Cutting a 12-site piece of the triangular lattice into fragments: lower bounds in the Hubbard model

The sites, with one orbital each, lie on a triangular grid:

 1   2
   3   4   5   6
 7       8       9
          10  11  12

The 16 nearest-neighbour bonds are 1–2–3–4–5–6, 10–11–12, 1–3, 2–4, 3–7, 4–8, 5–8, 6–9, 8–10, 9–11 and 9–12. The Hamiltonian is H = −t Σ hᵢⱼ + U Σ nᵢ↑nᵢ↓, where hᵢⱼ = Σσ (c†ᵢσ cⱼσ + h.c.) hops along a bond. Here t = 1 and U = 8, so energies are in units of t.

We bound E₀, the lowest energy of this finite lattice model with six electrons, using interacting pieces of at most five sites.

Bounds are rounded outwards (lower ones down, upper ones up), unless marked “about”. Gaps and percentages come from the printed numbers.

From above, the best determinant found, with Sᶻ = 1, gives −9.080 and a Lanczos vector of spin 0 over 48,400 determinants gives E₀ ≤ −10.977, with a hopping energy of −12.3. For a lower bound, put xᵢ = nᵢ − 1 and qᵢ = xᵢ²/2. Since Σxᵢ = −6, the on-site terms equal 8Σqᵢ − 24, and any multiple μ(Σxᵢ + 6) can be subtracted. If H is cut into pieces, E₀ is at least the sum of their lowest eigenvalues, each taken over all electron numbers N and spins S (Anderson's bound).

Start with the bonds. Each term is shared equally among those of the 16 pieces that contain it. Here μ = −4.8, which leaves a constant of 4.8. Like pieces share a row.

piece | how many | N, S | energy ≥
−h₁₂ + 4q₁ + (8/3)q₂ + 2.4x₁ + 1.6x₂ | 7 | 1, 1/2 | −1.336
−h₁₃ + 4q₁ + 2q₃ + 2.4x₁ + 1.2x₃ | 1 | 1, 1/2 | −1.305
−h₂₃ + (8/3)q₂ + 2q₃ + 1.6x₂ + 1.2x₃ | 4 | 1, 1/2 | −1.234
−h₃₄ + 2(q₃ + q₄) + 1.2(x₃ + x₄) | 1 | 2, 0 | −1.237
−h₃₇ + 2q₃ + 8q₇ + 1.2x₃ + 4.8x₇ | 1 | 1, 1/2 | −1.545
−h₅₈ + (8/3)(q₅ + q₈) + 1.6(x₅ + x₈) | 2 | 1, 1/2 | −1.267

So E₀ ≥ 4.8 − 7×1.336 − 1.305 − 4×1.234 − 1.237 − 1.545 − 2×1.267 = −16.109. The pieces' ground states disagree: ⟨q₃⟩ is 0.138 in {3, 4} but 0.242 in {2, 3} (the symmetry-averaged trial state has 0.230). Moving a little of a term to the piece where it contributes the higher energy raises the sum.

The next table tunes the shares, then adds a free-electron piece that spans the whole graph (its minimum is −Σ|one-electron levels|), and then lets overlapping pieces trade terms Sᵢ·Sⱼ, xᵢxⱼ and longer hops that cancel in the sum. Each entry has its own tuned μ. A piece that lies inside a larger one is dropped.

pieces | how many | sites in each | equal | tuned | free piece | trades | gap/hopping energy | seconds
bonds | 16 | 2 | −16.10 | −16.01 | −13.59 | −13.59 | 21% | 2.0
stars (a site and its neighbours) | 8 | 3–5 | −13.23 | −12.47 | −12.25 | −11.74 | 6.2% | 2.5
connected triples | 23 | 3 | −14.55 | −13.69 | −12.76 | −12.16 | 9.6% | 3.5
connected sets of four | 32 | 4 | −14.15 | −13.15 | −12.56 | −11.79 | 6.6% | 11

For the stars, the three steps remove 34%, 10% and 23% of the equal shares' gap. Without the free piece, the tuned bonds do worse than simply dropping U, which gives about −14.20.

Here is a whole certificate on the stars, with the shares from the column “free piece” rounded. Here μ = −4.35, which leaves a constant of 2.1. Two pieces are left with no terms. Copies are images under the symmetry (5↔8, 6↔10, 9↔11). A piece's slack is its mean in the symmetry-averaged trial state less its bound.

piece | copies | N, S | energy ≥ | slack
−0.85h₁₂ − 0.9(h₁₃ + h₃₇) − 1.05h₂₃ − 0.45(h₂₄ + h₃₄) + 8(q₁ + q₇) + 7.1q₂ + 7.4q₃ + 1.8q₄ + 4.25(x₁ + x₇) + 3.85x₂ + 4x₃ + 0.6x₄ | 1 | 2, 0 | −3.806 | 0.071
−0.35(h₂₄ + h₃₄) − 0.4(h₄₅ + h₄₈) − 0.05h₅₈ + 0.9q₂ + 0.6q₃ + 4.9q₄ + 2.05(q₅ + q₈) + 0.4x₂ + 0.25x₃ + 2.75x₄ + 0.95(x₅ + x₈) | 1 | 2, 0 | −1.101 | 0.166
−0.25(h₄₅ + h₅₈) − 0.05h₄₈ − 0.4h₅₆ + 0.65q₄ + 4.65q₅ + 3.7q₆ + 1.3q₈ + 0.25x₄ + 2.2x₅ + 1.75x₆ + 0.55x₈ | 2 | 2, 0 | −0.547 | 0.148
−0.5h₆₉ − 0.3h₉,₁₁ − 0.65h₉,₁₂ − 0.2h₁₁,₁₂ + 4.3q₆ + 6.05q₉ + 1.95q₁₁ + 4q₁₂ + 1.95x₆ + 3x₉ + 0.8x₁₁ + 2.05x₁₂ | 2 | 3, 1/2 | −1.127 | 0.172
−0.15(h₁₂ + h₉,₁₂ + h₁₁,₁₂) − 0.1(h₁₃ + h₃₇) + 0.05h₂₃ − 0.2(h₂₄ + h₃₄) − 0.3(h₄₅ + h₄₈) − 0.6(h₅₆ + h₈,₁₀) − 0.45h₅₈ − 0.5(h₆₉ + h₁₀,₁₁) − 0.4h₉,₁₁ + 0.1(x₁ + x₂ + x₃ + x₇) + 0.5x₄ + 0.65(x₅ + x₆ + x₈ + x₁₀) + 0.55(x₉ + x₁₁) + 0.25x₁₂ | 1 | free | −6.196 | 0.497

So E₀ ≥ 2.1 − 3.806 − 1.101 − 2×0.547 − 2×1.127 − 6.196 = −12.351. The slacks of all copies add up to 1.374, which is this certificate's gap, and 36% of that lies in the free piece. The best entry in the table of all the cuts gives −11.74 ≤ E₀ ≤ −10.977.